Three electrons in a row of four wells, in one dimension

Three electrons (ħ = m = 1) move in the continuum on the whole line, in the potential v(x) = −6/cosh²((x + 3.75)/0.75) − 7/cosh²((x + 1.25)/0.75) − 6/cosh²((x − 1.25)/0.75) − 6/cosh²((x − 3.75)/0.75). They have the softened Coulomb repulsion w(r) = 0.5/√(r² + 0.25). E is the lowest doublet, and E′ the lowest quartet.

Bounds, including those on v, orbital energies and Onsager's cost, are rounded outwards (lower ones down, upper ones up). Gaps and the percentage recovered come from the printed numbers.

Cutting the line at ±7 with Neumann conditions can only lower E, and v ≥ −0.005 outside. With one, two or three electrons out there, their repulsion dropped and the rest bounded as below, the energy is at least −9.293 − 0.005 = −9.298, −5.020 − 2 × 0.005 = −5.030 or −3 × 0.005 = −0.015. So a lower bound for |x| < 7 holds on the whole line, up to −9.298.

Inside the cuts, orbitals 1 to 4 have energies of at least −5.020, −4.237, −4.160, −4.129. Dropping w gives E ≥ −2 × 5.020 − 4.237 = −14.277.

Onsager: w is positive definite, so the three electrons with countercharges 0.3, 1.4, 0.4 and 0.5 at −3.75, −1.25, 1.25 and 3.75 have energy ≥ 0, self-terms included. In place of their repulsion, v gains 0.3w(|x + 3.75|) + 1.4w(|x + 1.25|) + 0.4w(|x − 1.25|) + 0.5w(|x − 3.75|), at a cost of ½(3 + 0.3² + 1.4² + 0.4² + 0.5²)w(0) + 1.18w(2.5) + 0.82w(5) + 0.15w(7.5) ≤ 3.053. The new levels inside the cuts give E ≥ −2 × 3.677 − 3.543 − 3.053 = −13.950, recovering 32% of w's effect (about 1.03).

A preliminary trial state gives E ≤ −13.24. Bazley's inequality w ≥ P[P(w + c)⁻¹P]⁻¹P − c holds for any projection P and shift c > 0. If P keeps the orbital products with energy under the cutoff −13.24 + 3c, all others stay at or above −13.24, and a finite matrix gives the bound. Projected singly, the pairs in the orbitals (1,1,2), even or odd under exchange, would trade means for harmonic means:
pair | number | ⟨w⟩ | 1/⟨1/(w + 0.5)⟩ − 0.5
(1,1) even | 1 | 0.762 | 0.726
(1,2) odd | 1.5 | 0.188 − 0.002 ≈ 0.186 | 0.179
(1,2) even | 0.5 | 0.188 + 0.002 ≈ 0.190 | 0.182
First order is about −14.277 + 0.762 + 1.5 × 0.186 + 0.5 × 0.190 ≈ −13.141. The cutoff −11.74 keeps 21 doublets and gives −13.277. The best trial state's main configurations in the first eight orbitals have these uncertified weights.
orbitals | energy | in that matrix's lowest state | in the best trial state
(1,1,4) | −2 × 5.020 − 4.129 = −14.169 | 0.5244 | 0.5269
(1,1,2) | −2 × 5.020 − 4.237 = −14.277 | 0.4532 | 0.4434
(1,2,3) | −5.020 − 4.237 − 4.160 = −13.417 | 0.0071 | 0.0095
(1,3,4) | −5.020 − 4.160 − 4.129 = −13.309 | 0.0066 | 0.0091
(1,2,4) | −5.020 − 4.237 − 4.129 = −13.386 | 0.0035 | 0.0048
(1,1,3) | −2 × 5.020 − 4.160 = −14.200 | 0.0043 | 0.0041
(1,4,4) | −5.020 − 2 × 4.129 = −13.278 | 0.0004 | 0.0006
all others | – | 0.0005 | 0.0016

Rayleigh–Ritz with walls at ±7 gives upper bounds, and gaps are relative to w's effect, 1.03.
c | cutoff | Neumann states | lower | upper | gap | time
0.5 | −11.74 | 21 | −13.277 | −13.245 | 3.1% | 30 ms
1 | −10.24 | 51 | −13.266 | −13.246 | 1.9% | 30 ms
2 | −7.24 | 194 | −13.2552 | −13.2495 | 0.55% | 50 ms
3 | −4.24 | 482 | −13.2526 | −13.2504 | 0.21% | 0.12 s
5 | 1.76 | 1533 | −13.25137 | −13.25082 | 0.053% | 1.2 s
So −13.25137 ≤ E ≤ −13.25082. The trial state has ⟨Σw⟩ ≈ 0.940 and largest natural occupations 1.998, 1.000, 0.001, 0.001, with 0.05, 1.93, 0.10 and 0.92 electrons nearest to x = −3.75, −1.25, 1.25 and 3.75.

The same method encloses the other state.
state | bound without w (inside the cuts) | main orbitals and weight | lower | upper | minus E
lowest quartet | −13.417 | (1,2,3), 61% | −12.972951 | −12.972935 | [0.277869, 0.278435]

Other repulsions give:
w | E | E′ − E
0.05/√(r² + 0.25) | [−14.16302, −14.16297] | [0.79603, 0.79609]
0.125/√(r² + 0.25) | [−13.99848, −13.99827] | [0.70271, 0.70294]
0.25/√(r² + 0.25) | [−13.73799, −13.73723] | [0.55548, 0.55626]
0.75/√(r² + 0.25) | [−12.8305, −12.8286] | [0.05120, 0.05312]